A moment hierarchy for spins 5/2 on a polyhedron of 4 triangles and 6 quadrilaterals

All 10 sites have spin s = 5/2. H = Σ J Sᵢ·Sⱼ over 18 bonds:
J = 1 on the path 1–2–…–10, 1–7, 1–10, 2–10, 3–6, 3–7, 4–10, 5–10, 6–9, 8–10
It has 6.0×10⁷ states and 6 site symmetries. Enclose its ground-state energy E₀.

Bounds, including those in the coupled state's steps, are rounded outwards (lower ones down, upper ones up). Gaps and percentages come from the printed bounds.

Luttinger–Tisza. As a matrix, J + diag(μ) ⪰ 0 for μ = 1.95 on {1,2,4,5,8,9}, 2.76 on {3,6,7} and 2.38 on {10}. Then H + ½Σ μSᵢ² is a sum of squares, and E₀ ≥ −½Σ μ s(s+1) = −½(6×1.95×8.75 + 3×2.76×8.75 + 2.38×8.75) ≥ −97.825. With s² instead, unentangled states have ⟨H⟩ ≥ −69.875.

Or split H into solvable pieces and their symmetry images, and add up the minima. S(A) sums the spins on the sites A:
  0.5 S(1,2,10)² ≥ 0.5×(1/2)×(3/2) = 0.375; likewise S(4,5,10)² and S(8,9,10)²
  S₃·S(2,4) ≥ −(5/2)×(5 + 1) = −15; likewise S₆·S(5,9) and S₇·S(1,8)
  0.5 S(3,6,7)² ≥ 0.5×(1/2)×(3/2) = 0.375
Subtract the squares' s(s+1) terms, 6×8.75 = 52.5. So E₀ ≥ 3×0.375 − 3×15 + 0.375 − 52.5 = −96. Luttinger–Tisza's optimum would make S₃·S(2,4) ≈ −16.1, below its minimum.

From above, couple spins of sizes a and b to c (a ⊗ b → c), step by step. In a coupled state Sᵢ acts as gᵢS(A) (projection theorem), with g = 1 at first. Joining A to B adds the energy K times the product S(A)·S(B), where K = Σ J gᵢgⱼ over the bonds between them:
  Align S(3,5,9) to 15/2: g = 1/3.
  Align S(4,6) to 5: g = 1/2.
  Align S(7,10) to 5: g = 1/2.
  S(7,10) with S₈, 5 ⊗ 5/2 → 5/2: product (8.75 − 30 − 8.75)/2 = −15, K = 2×1×(1/2) = 1, energy −15; g scales by (30 − 15)/8.75 = 12/7 and −5/7.
  S₂ with S(7,8,10), 5/2 ⊗ 5/2 → 5: product (30 − 8.75 − 8.75)/2 = 6.25, K = 1×(6/7) = 6/7, energy 75/14; g scales by 1/2 and 1/2.
  S₁ with S(2,7,8,10), 5/2 ⊗ 5 → 5/2: product (8.75 − 8.75 − 30)/2 = −15, K = 1×(1/2) + 2×1×(3/7) = 19/14, energy −285/14; g scales by (8.75 − 15)/8.75 = −5/7 and 12/7.
  S(1,2,7,8,10) with S(4,6), 5/2 ⊗ 5 → 15/2: product (63.75 − 8.75 − 30)/2 = 12.5, K = 2×1×(1/2)×(36/49) = 36/49, energy 450/49; g scales by (8.75 + 12.5)/63.75 = 1/3 and 2/3.
  S(1,2,4,6,7,8,10) with S(3,5,9), 15/2 ⊗ 15/2 → 0: product (0 − 63.75 − 63.75)/2 = −63.75, K = 1×(2/7)×(1/3) + 5×1×(1/3)×(1/3) + 3×1×(12/49)×(1/3) + 1×(−10/49)×(1/3) = 365/441, energy < −52.763.
So E₀ ≤ −15 + 75/14 − 285/14 + 450/49 − 52.763 < −73.579, with S = 0.

Matrix-product states of spin 1 keeping 10, 30, 100 and 300 multiplets (6 s) certify E₀ ≤ −77.708, −79.661, −80.325 and −80.354. From below, minimize ⟨H⟩ over moments that obey ⟨O†O⟩ ≥ 0 for O in a growing span of operators, and two commutator conditions that any ground state meets. Quadratics are Sᵢ·Sⱼ, Sᵢ×Sⱼ and the symmetric traceless tensors SᵢᵃSⱼᵇ (also with i = j). Gaps are relative to the best trial energy, −80.354:
  the identity and the 10 spins, which is Luttinger–Tisza with the best μ (10 moments, <0.1 s): E₀ ≥ −97.641, gap 22%
  + quadratics on the 18 bonds (107 moments, <0.1 s): E₀ ≥ −84.007, gap 4.5%
  + quadratics on all 45 pairs (200 moments, 0.2 s): E₀ ≥ −82.504, gap 2.7%
  + ⟨[H, Sᵢ·Sⱼ×Sₖ]⟩ = 0 (200 moments, 0.1 s): E₀ ≥ −82.385, gap 2.5%
  + ⟨[O†, [H, O]]⟩ ≥ 0 (200 moments, 0.5 s): E₀ ≥ −82.113, gap 2.2%
  + Sᵢ(Sⱼ·Sₖ) and Sᵢ·Sⱼ×Sₖ on connected sites (1429 moments, 4 s): E₀ ≥ −81.071, gap 0.89%
So −8.1071 ≤ E₀/10 ≤ −8.0354. Entanglement gains at least −69.875 + 80.354 = 10.479, and the enclosure's width, 0.717, is 6.8% of that.

The quadratics gain 15.137 in reaching −82.504. That bound falls to −84.042 (10% of the gain lost) without Sᵢ·Sⱼ, falls to −95.264 (84% of the gain lost) without Sᵢ×Sⱼ and falls to −82.564 (under 1% of the gain lost) without the tensors.

Uncertified mean ⟨Sᵢ·Sⱼ⟩ in the last relaxation (trial state in brackets), for 33 of the 45 pairs:
  distance 1: −5.15 (−5.27) on 3 pairs like 1–2, −6.70 (−6.71) on 6 pairs like 1–7, −2.68 (−2.52) on 6 pairs like 1–10, −3.11 (−3.06) on 3 pairs like 3–6
  distance 2: 3.87 (3.82) on 6 pairs like 1–3, −1.80 (−1.93) on 6 pairs like 1–4, 1.53 (1.20) on 3 pairs like 1–5
The pieces' gap of 19% arises as the trial state's unrounded correlations give 0.5 S(1,2,10)² ≈ 2.8 against 0.375, S₃·S(2,4) ≈ −13.4 against −15 and 0.5 S(3,6,7)² ≈ 3.9 against 0.375.

With ⟨H⟩ at most the trial energy, quadratics and commutators certify that in any ground state ⟨Sᵢ·Sⱼ⟩, averaged over the 6 pairs like 1–10, is in [−3.76, −1.75], out of [−8.75, 6.25]. Likewise S(S+1) ≤ 21.6, so the total spin is at most 4.